Ground state of 28 particles with the inverse-cube repulsion 1/r³ on a cone

28 identical classical particles lie on the cone z = ρ, ρ ≤ 1 (ρ is the distance from the z axis). Each of the 378 pairs adds v = 1/r³, with r the straight-line distance. Enclose the lowest energy E₀ over all configurations.

Bounds, including the cost of any other n, are rounded outwards (lower ones down, upper ones up). Gaps come from the printed bounds, and shares of the gap are rounded so that they add up.

The tangent in r² at r = 1.44 gives v ≥ 0.83724 − 0.24226r² (rounded outwards). All points lie in a ball of squared radius 1, so Σ_pairs r² ≤ 784, and E₀ ≥ 126. A regular 28-gon at ρ = 1 has the distances 0.224, 0.445, 0.661, 0.868, 1.064, 1.247, 1.414, 1.564, 1.693, 1.802, 1.888, 1.95, 1.987, 2. Unrounded, they give v = 89.1, 11.3, 3.47, 1.53, 0.830, 0.516, 0.354, 0.262, 0.206, 0.171, 0.149, 0.135, 0.127, 0.125, so E₀ ≤ 3030.

The best of 600 numerical descents (point group Cs), with its particles grouped by place on the meridian, and with distances and energies from the unrounded positions:
particles | ρ | z | azimuths φ (°) | nearest r | Σv within
1 | 0 | 0 | – | 0.497 | 0
4 | 0.353 | 0.353 | 80 170 261 351 | 0.468 | 37.89
8 | 0.65 to 0.68 | 0.65 to 0.68 | 36 81 126 171 216 260 305 350 | 0.45 to 0.52 | 74.85
15 | 1 | 1 | 0 24 48 71 96 120 144 168 192 216 240 264 288 312 336 | 0.413 | 257.37
Pairs between rows add 32.20 (1 with 2), 9.55 (1 with 3), 5.30 (1 with 4), 109.98 (2 with 3), 39.02 (2 with 4), 221.47 (3 with 4). The total, verified and rounded up, gives E₀ ≤ 787.7.

Let K(x, x′) = Σ_m K_m(s, s′) cos m(φ − φ′), s being the place on the meridian. If each K_m is a positive semidefinite form in a few functions of s, then Σ_ij K, with i = j included, is a sum of squares. Subtracting it and sharing the one-body terms among the pairs gives E₀ ≥ 378 min [v − 2K(x, x′) + W(x) + W(x′)] with W = −K(x, x)/27. With functions adapted to the trial configuration above, a semidefinite program picks K at sampled positions, and the minimum is then bounded rigorously on small cells that cover all positions. Its dual, the relaxed optimum, is a pair distribution that no configuration need have. The table gives its (uncertified) particle count and mean z in zones cut midway between the rows above. Gaps are relative to 28a|v′(a)| = 1175, with a = 0.415 the median nearest distance.
functions for m = 0, 1, … | relaxed optimum | lower bound | gap | seconds
4 2 2 1 1 | 1.67 at 0.05, 1.96 at 0.44, 3.1 at 0.56, 21.27 at 1 | 428 | 31% | 4.1
5 4 3 2 2 1 1 | 1.42 at 0.03, 2.28 at 0.47, 4.97 at 0.56, 19.33 at 0.99 | 603 | 16% | 4.6
7 5 5 4 4 3 2 2 1 1 1 | 1 at ≈0, 3.7 at 0.36, 7.65 at 0.66, 15.65 at 1 | 758.9 | 2.5% | 5.5
10 8 7 7 6 5 5 4 3 3 3 2 2 1 1 1 | 1 at ≈0, 4 at 0.35, 8.33 at 0.67, 14.67 at 1 | 784.4 | 0.28% | 14
13 10 10 9 8 8 7 6 6 5 4 4 4 3 3 2 2 1 1 1 1 | 1 at ≈0, 4 at 0.35, 8.29 at 0.67, 14.71 at 1 | 785.3 | 0.20% | 23

A harmonic costs nothing on a thin ring where its own sum vanishes. On the trial's largest row, the unrounded angles give Σ_ij cos m(φ − φ′) = 0.0001, 2×10⁻⁶, 0.0003, 0.01, 5×10⁻⁶, 2×10⁻⁵, 0.01, 0.02, 2×10⁻⁵, 5×10⁻⁵, 0.04, 0.004, 9×10⁻⁵, 0.03 for m = 1 to 14. Of the best kernel's gap of 2.4 (with shares from unrounded values), 20% is the trial's Σ_ij K, led by m = 0 (10%) and m = 8 (5%). Passing from sampled positions to whole cells loses 55%, and the rest is pairs above the minimum.

The number n of particles with z < 0.84375 is 13 in the trial and 13.29 in the best kernel's relaxed optimum. Once n is fixed, pairs with two, one or no particles there can have separate minima. For n = 13 a new kernel gives 78 × 1.8645 + 195 × 2.0722 + 105 × 2.2533 ≥ 786.1. One more kernel is made for n = 0 to 12 together and one for n = 14 to 28 together (68 s in all), and each n takes the best bound from any kernel, the earlier ones included:
n | E, at least
0 to 10 | 841.5
11 | 821.2
12 | 800.1
13 | 786.1
14 | 788.8
15 | 797.9
16 to 28 | 806.9
Every ground state thus has n = 13, and any other n costs at least 1.1 more. In all, 786.1 ≤ E₀ ≤ 787.7, a gap of 0.14% against the tangent's 56%.